Magnetization steps of spins 1 on a ring of 3 linked tetrahedra

All 12 sites have spin s = 1. H = Σ J Sᵢ·Sⱼ over 21 bonds:
J = 1 on the path 1–2–…–12, 1–3, 1–4, 1–12, 2–4, 5–7, 5–8, 6–8, 9–11, 9–12, 10–12
Bound the lowest energy E(S) of each total spin. With M the total Sᶻ, which M are provably the ground state's in H − hM?

Bounds on E(S) are rounded outwards (lower ones down, upper ones up). Gaps, steps and percentages come from the printed numbers.

The polarized state has E(12) = 21×1 = 21. A magnon Σ uᵢS⁻ᵢ lowers this by ε if εuᵢ = Σⱼ J sⱼ(uᵢ − uⱼ). Here Σⱼ J sⱼ is 4 on {1,4,5,8,9,12} and 3 on {2,3,6,7,10,11}, which leads to ε(ε − 4)⁶(ε − 6)(ε² − 6ε + 3)² = 0. The largest ε is 6. With each spin split into 2s spins 1/2, magnons are bosons whose hard cores and SᶻSᶻ repulsion (J > 0) only raise the energy, so E(12 − k) ≥ 21 − 6k, and ε is the saturation field. A mode with this ε has u = 1 on {1,5,9} and −1 on {4,8,12}, and 0 elsewhere.

For S = 6, split H − 2M into solvable pieces, whose minima add up to a lower bound. S(A) sums the spins on the sites A, and a ⊗ b → c gives the sizes of two spins and of their sum. M′ is a piece's own M:
  S₁·S₁₂ is least at 1 ⊗ 1 → 0: −2; likewise S₄·S₅ and S₈·S₉
  0.5 S(1,2,3,4)² − 2M′ is least at spin 1: 0.5×2 − 2×1 = −1; likewise S(5,6,7,8)² and S(9,10,11,12)²
The pieces' fields total 2 on every site. Subtract the squares' s(s+1) terms, 12. The sum is −3×2 − 3×1 − 12 = −21, so at M = S, E(S) ≥ −21 + 2S.

A moment bound minimizes ⟨H⟩ requiring only ⟨O†O⟩ ≥ 0 for spin polynomials O of a given degree (at degree 3, scalars and vectors on connected sites), and that S² acts as S(S+1) in the moments used. From degree 2 it also uses two facts about a sector's lowest state: ⟨[H, Sᵢ·Sⱼ×Sₖ]⟩ = 0, and ⟨[O, [H, O]]⟩ ≥ 0 for O = Σ c Sᵢ·Sⱼ. At S = 6 the sizes are 9 (<0.1 s), 176 (0.2 s) and 628 (0.5 s) moments. Certified bounds on E(S), with the pieces retuned for each S:
S | multiplets | magnons ≥ | pieces ≥ | degree 1 ≥ | degree 2 ≥ | degree 3 ≥ | trial ≤
11 | 11 | 15.000 | 15.000 | 5.503 | 14.752 | 14.999 | 15.000
10 | 66 | 9.000 | 9.000 | 1.001 | 9.154 | 9.407 | 9.438
9 | 274 | 3.000 | 3.000 | −2.833 | 4.198 | 4.453 | 4.539
8 | 869 | −3.000 | −1.000 | −6.001 | −0.125 | 0.158 | 0.301
7 | 2211 | −9.000 | −5.000 | −8.667 | −3.822 | −3.558 | −3.383
6 | 4642 | −15.000 | −9.000 | −11.001 | −6.863 | −6.664 | −6.539
5 | 8162 | −21.000 | −11.000 | −13.001 | −9.166 | −8.905 | −8.668
4 | 12,078 | −27.000 | −13.000 | −14.667 | −11.011 | −10.778 | −10.539
3 | 14,938 | −33.000 | −15.000 | −16.001 | −12.485 | −12.289 | −12.148
2 | 15,026 | −39.000 | −16.000 | −17.001 | −13.592 | −13.432 | −13.187
1 | 11,298 | −45.000 | −17.000 | −17.667 | −14.328 | −14.211 | −14.030
0 | 4213 | −51.000 | −18.000 | −18.001 | −14.686 | −14.622 | −14.617

Relative to the spectrum's width, about 21 + 14.617 = 35.617, the worst gaps to the trial energies are 102% for magnons (at S = 0), 9.5% for pieces (at S = 0), 27% for degree 1 (at S = 11), 1.4% for degree 2 (at S = 5) and 0.69% for degree 3 (at S = 2).

M = S is lowest wherever its trial energy − hS is below the lower bound − hS′ of every other spin S′. That proves these steps below saturation:
  M = 0 between h = 0 and −14.211 + 14.617 = 0.406
  M = 1 between h = −14.03 + 14.622 = 0.592 and −13.432 + 14.03 = 0.598
  M = 3 between h = −12.148 + 13.432 = 1.284 and −10.778 + 12.148 = 1.37
  M = 6 between h = −6.539 + 8.905 = 2.366 and −3.558 + 6.539 = 2.981
  M = 7 between h = −3.383 + 6.664 = 3.281 and 0.158 + 3.383 = 3.541
  M = 8 between h = 0.301 + 3.558 = 3.859 and 4.453 − 0.301 = 4.152
  M = 9 between h = 4.539 − 0.158 = 4.381 and 9.407 − 4.539 = 4.868
  M = 10 between h = 9.438 − 4.453 = 4.985 and 15 − 9.438 = 5.562
  M = 11 between h = 15 − 9.407 = 5.593 and 21 − 15 = 6
The widest of these, at 1/2 of the full M, spans 10% of the saturation field. The table leaves M = 2, 4 and 5 undecided.